Barta's bound for the XXZ model on a strip of 12 edge-sharing triangles

For 14 spins 1/2, H = Σ (−SᵢˣSⱼˣ − SᵢʸSⱼʸ + SᵢᶻSⱼᶻ) over 25 bonds: the path 1–2–…–14, 1–3, 2–4, 3–5, 4–6, 5–7, 6–8, 7–9, 8–10, 9–11, 10–12, 11–13, 12–14. Bound the lowest energy E with total Sᶻ = 0, and the step from E to the lowest energy with Sᶻ = 1.

Bounds are rounded outwards (lower ones down, upper ones up) unless marked “about”. Errors and the step's range come from the printed bounds.

Every exchange element is −1/2, though the graph has odd loops, so E ≥ min Hψ/ψ for any ψ > 0 on the 3432 configurations with 7 spins down. If a counts antiparallel bonds, ψ = 1 has Hψ/ψ = 6.25 − a. As a is at most 19 and averages 25×2×7×7/(14×13) = 175/13, −12.75 ≤ E ≤ −7.211.

Take ψ = tᵃ with t = 1.24. Exchanging an antiparallel bond's spins adds −½t^(the change in a) to the diagonal energy. The worst configuration at each a:
a | configurations | down spins of the worst | Hψ/ψ
19 | 2 | {1,4,5,8,9,12,13} | −3.25 − ½(4t⁻¹ + 15t⁻²) ≥ −9.741
18 | 36 | {2,3,6,7,9,12,13} | −2.75 − ½(4 + 4t⁻¹ + 10t⁻²) ≥ −9.615
17 | 174 | {1,4,5,7,9,12,13} | −2.25 − ½(t² + 6 + 4t⁻¹ + 6t⁻²) ≥ −9.583
16 | 400 | {2,3,6,7,8,12,13} | −1.75 − ½(3t² + t + 5 + 3t⁻¹ + 4t⁻²) ≥ −9.687
15 | 636 | {1,4,6,8,10,12,13} | −1.25 − ½(5t² + 6 + 4t⁻¹) ≥ −9.707
14 | 596 | {1,4,5,6,10,11,12} | −0.75 − ½(7t² + 3t + 2 + t⁻¹ + t⁻²) ≥ −9.721
13 | 582 | {1,3,5,7,9,11,13} | −0.25 − ½(9t² + 4t) ≥ −9.650
12 | 360 | {3,4,5,6,10,11,12} | 0.25 − ½(t⁴ + t³ + 7t² + 3t) ≥ −9.128
11 | 300 | {2,3,4,9,10,11,12} | 0.75 − ½(3t⁴ + t³ + 4t² + 2t + 1) ≥ −8.565
10 | 140 | {2,3,4,5,11,12,13} | 1.25 − ½(3t⁴ + 4t² + 2t + 1) ≥ −7.112
9 | 118 | {1,2,3,8,9,10,11} | 1.75 − ½(4t⁴ + 2t³ + 3t²) ≥ −7.192
8 | 40 | {1,6…11} | 2.25 − ½(3t⁴ + t³ + 3t² + t) ≥ −5.177
7 | 28 | {1,8…13} | 2.75 − ½(2t⁴ + 3t² + 2t) ≥ −3.161
6 | 12 | {4…10} | 3.25 − ½(3t⁴ + t³ + 2t²) ≥ −2.788
5 | 6 | {2…8} | 3.75 − ½(2t⁴ + 2t² + t) ≥ −0.772
3 | 2 | {1…7} | 4.75 − ½(2t⁴ + t²) ≥ 1.616
So E ≥ −9.741. Raising t worsens the row a = 14, and lowering it a = 19. Numerically, those values of a hold 10% and 1.2% of the true state's weight.

For comparison, H is half the sum of the stars of 2, 3 and 4 bonds around every site, with the minima −(2 + 2)/4, −(3 + 2)/4 and −(4 + 2)/4, so E ≥ ½(−2×1 − 2×1.25 − 10×1.5) = −9.75.

The eigenvector certifies −8.84993 ≤ E ≤ −8.84992. Barta's and Rayleigh's bounds, each optimized, with parameters counted after symmetry and errors relative to that upper end:
  tᵃ (1 parameter): −9.731 (10%) and −8.607 (2.7%)
  a factor per bond (13 parameters, 0.1 s): −9.467 (7.0%) and −8.676 (2.0%)
  + pairs at distance 2 (24 parameters, 0.3 s): −9.143 (3.3%) and −8.818 (0.36%)
  + all pairs (42 parameters, 1 s): −8.986 (1.5%) and −8.8476 (0.026%)
Rayleigh's best t is about 1.388, and at its unrounded value Barta's bound is about −11.9.

With 6 spins down, such functions give [−8.732, −8.5469]. So by them alone the step lies between −8.732 + 8.8476 = 0.1156 and −8.5469 + 8.986 = 0.4391. That sector's eigenvector certifies [−8.55014, −8.55013], and the two eigenvectors narrow the difference to [0.29978, 0.2998].